The magnetization curve of the spin-2 Heisenberg chain with single-ion anisotropy

Each site n ∈ ℤ has a spin Sₙ of length 2 (ħ = 1), and

H = H₀ − h Sᶻ_total, with H₀ = Σₙ [Sₙ·Sₙ₊₁ − 0.25 (Sᶻₙ)²].

Bound M, the ground state's Sᶻ per site, for h ≥ 0.

Bounds on energies, M and h are rounded outwards (lower ones down, upper ones up). Widths come from the printed bounds.

Let e(h) be the ground-state energy per site. At h = 1.8, the translates of

K = 0.5 S₁·S₂ + 0.5 S₂·S₃ − 0.25 (Sᶻ₂)² − 0.42 Sᶻ₁ − 0.96 Sᶻ₂ − 0.42 Sᶻ₃

add up to H. The lowest sectors of K begin at −5.821 for total Sᶻ = −2 (15 states), −5.806 for −1 (18), −5.779 for 0 (19), −5.758 for 1 (18) and −5.8335 for 2 (15). So e(1.8) ≥ −5.834.

Below, L ≤ e comes in the same way from clusters of up to five spins, with optimized weights. These are separate certificates, which are not printed, and L(1.8) = −5.643 improves on the bound from K. A matrix-product state with ⟨H₀⟩ ≤ ε and magnetization m (both rounded safely) gives e ≤ U = ε − hm, rounded up. Reversing all spins shows that M ≥ 0 for h > 0. A ground state at h is a trial state at h′, so (h′ − h)M ≤ U(h) − L(h′), and the best h′ on each side gives the last column. A cluster certificate proves M = 2 for h > 7.251.

h | ε | m | U | L | proved M
0 | −5.5449 | 0 | −5.5449 | −5.565 | within ±0.043
0.6 | −5.5449 | 0 | −5.5449 | −5.573 | 0 to 0.082
1.2 | −5.5449 | 0 | −5.5449 | −5.596 | 0 to 0.17
1.8 | −5.5449 | 0 | −5.5449 | −5.643 | 0 to 0.39
2.4 | −4.5221 | 0.481 | −5.6765 | −5.774 | 0.06 to 0.72
3 | −4.0349 | 0.6617 | −6.02 | −6.103 | 0.41 to 0.88
3.6 | −3.4576 | 0.8366 | −6.4693 | −6.546 | 0.61 to 1.05
4.2 | −2.7748 | 1.0117 | −7.0239 | −7.096 | 0.79 to 1.22
4.8 | −1.9824 | 1.1878 | −7.6838 | −7.75 | 0.97 to 1.38
5.4 | −1.0772 | 1.3652 | −8.4492 | −8.507 | 1.16 to 1.54
6 | −0.0531 | 1.5449 | −9.3225 | −9.368 | 1.35 to 1.69
6.6 | 1.1085 | 1.7292 | −10.3042 | −10.333 | 1.56 to 1.85
7.2 | 2.5944 | 1.9439 | −11.4016 | −11.41001 | 1.78 to 1.998
7.8 | 3 | 2 | −12.6 | −12.6 | 2

The trial energy −5.5449 exceeds L(1.8) by at most 0.0981, so M ≤ 0.0981/(1.8 − h) below 1.8. For 0 < h ≤ 1.35, this keeps M within 0 to 0.22. The trial state at h = 0 has, averaged over n, ⟨Sₙ·Sₙ₊₁⟩ = −4.679 and ⟨(Sᶻₙ)²⟩ = 3.465.

At h = 1.2, the rows 0 and 1.8 give (−5.565 + 5.5449)/1.2 ≤ M ≤ (−5.5449 + 5.643)/0.6. That interval depends on the cluster as follows. The row S₁S₂S₃ beats the −5.834 of K on the same cluster, because K has simple weights in place of the optimal ones.

cluster | L(0) | L(1.8) | M(1.2) | width, as a part of saturation | time
S₁S₂ | −6.56 | −6.56 | 0 to 1.70 | 85% | 0.04 s
S₁S₂S₃ | −5.651 | −5.825 | 0 to 0.47 | 24% | 0.1 s
S₁…S₄ | −5.641 | −5.694 | 0 to 0.25 | 13% | 0.5 s
up to 5 spins | −5.565 | −5.643 | 0 to 0.17 | 8.5% | 1 s

The rounded table can't prove an exactly flat plateau, but it limits how wide one can be. A state of magnetization M has ⟨H₀⟩ ≥ L + hM for every row of the first table. To be a ground state it must lie at or below every trial energy, which is possible only between the fields listed here for chosen values of M.

M | ⟨H₀⟩ ≥ | lowest h | highest h
0 | −5.565 | 0 | (−4.5221 + 5.565)/0.481 ≤ 2.17
1 | −2.896 | (−2.896 + 3.4576)/(1 − 0.8366) ≥ 3.43 | (−1.9824 + 2.896)/(1.1878 − 1) ≤ 4.87